Is there a bond in the 3dδ state of BHe⁶⁺?

An electron in ℝ³ has H = −½Δ − 5/r_A − 2/r_B in atomic units, with A and B fixed R apart. In ξ = (r_A+r_B)/R and η = (r_B−r_A)/R, the level that becomes 3d in the united atom, 3dδ, has axial angular momentum m = 2, no node in ξ and no node in η. With its energy E(R), does W = E + 10/R have a well, or dip under its limit at infinite R?

Bounds are rounded outwards (lower ones down, upper ones up), with R²E rounded down and distances after "good to" up. The percentage and the limit on t come from the printed numbers, and are rounded down.

At large R, 3dδ becomes A's n = 3 parabolic state with n₁ = 0, n₂ = 0, at −25/18. There W ≈ −25/18 + 8/R + 72/(25R³) (uncertified), which repels at long range through the charges 2 and 4 of the fragments.

With E = −2p²/R², 2r_Ar_B(H−E) is the sum of X = −∂(ξ²−1)∂ + 4/(ξ²−1) + p²(ξ²−1) − 7Rξ on ξ > 1 and Y = −∂(1−η²)∂ + 4/(1−η²) + p²(1−η²) − 3Rη on |η| < 1. X's lowest eigenvalue α and Y's lowest β grow with p and cancel at the level, so 3dδ lies above a trial energy exactly when α + β > 0 there. On Laguerre and Legendre series, X and Y are diagonal plus a sum of squares. Dropping the squares beyond a cut gives exact floors under α and β, and zeroing the coefficients beyond it gives ceilings. At R = 38.8, cuts at N Laguerre and L Legendre terms give:
N | L | W ≥ | W ≤ | above −25/18?
2 | 10 | −2.800 | −0.981 | undecided
2 | 12 | −2.105 | −1.090 | undecided
2 | 14 | −1.530 | −1.149 | undecided
2 | 16 | −1.252 | −1.173 | yes
2 | 18 | −1.193 | −1.180 | yes
2 | 20 | −1.185 | −1.182 | yes

By the virial theorem the product RE falls as R grows, with slope −⟨−½Δ⟩. So a floor under E at R keeps W ≥ −25/18 inwards as far as (RE + 10)/(−25/18). From R = 50:
E(50) ≥ −1.43, so RW ≥ 50×(−1.43) + 10 = −61.5, good to 44.3.
E(44.3) ≥ −1.44, so RW ≥ 44.3×(−1.44) + 10 = −53.792, good to 38.8.
E(38.8) ≥ −1.45, so RW ≥ 38.8×(−1.45) + 10 = −46.26, good to 33.4.
E(33.4) ≥ −1.45, so RW ≥ 33.4×(−1.45) + 10 = −38.43, good to 27.7.
E(27.7) ≥ −1.47, so RW ≥ 27.7×(−1.47) + 10 = −30.719, good to 22.2.
E(22.2) ≥ −1.48, so RW ≥ 22.2×(−1.48) + 10 = −22.856, good to 16.5.
E(16.5) ≥ −1.51, so RW ≥ 16.5×(−1.51) + 10 = −14.915, good to 10.8.
E(10.8) ≥ −1.58, so RW ≥ 10.8×(−1.58) + 10 = −7.064, good to 5.1.
E(5.1) ≥ −1.77, so RW ≥ 5.1×(−1.77) + 10 = 0.973, which isn't negative.
These 9 steps (0.1 s) prove W ≥ −25/18 for all R ≤ 50. They exclude neither a well above −25/18 nor one beyond 50. The 8/R alone would allow steps of 8/(25/18) ≈ 5.76; the first is 5.7, and the shortest but the last 5.4.

As the lowest level of its symmetry, 3dδ also has a concave R²E, since in lengths scaled by R it is the minimum of expectation values that are linear in R. So its chords are floors, and 5 of them (with coefficients shown rounded) do the same work:
0 to 5: R²E from 0 to −44.32, so W ≥ 1.136/R ≥ 0.2272
5 to 10: R²E from −44.32 to −158.65, so W ≥ 70.01/R² − 12.866/R ≥ −0.5865
10 to 20: R²E from −158.65 to −595.43, so W ≥ 278.13/R² − 33.678/R ≥ −1.0195
20 to 30: R²E from −595.43 to −1309.91, so W ≥ 833.53/R² − 61.448/R ≥ −1.1325
30 to 50: R²E from −1309.91 to −3572.17, so W ≥ 2083.48/R² − 103.113/R ≥ −1.2758

At R = 38.8, E ≤ −1.4403 lies at least 0.0514 under −25/18, which is at least 19.9% of the repulsion 10/38.8. Multiplying both charges by t and dividing R by t multiplies E by t² and the repulsion by t³, so 3dδ would dip under its limit for t < 0.199.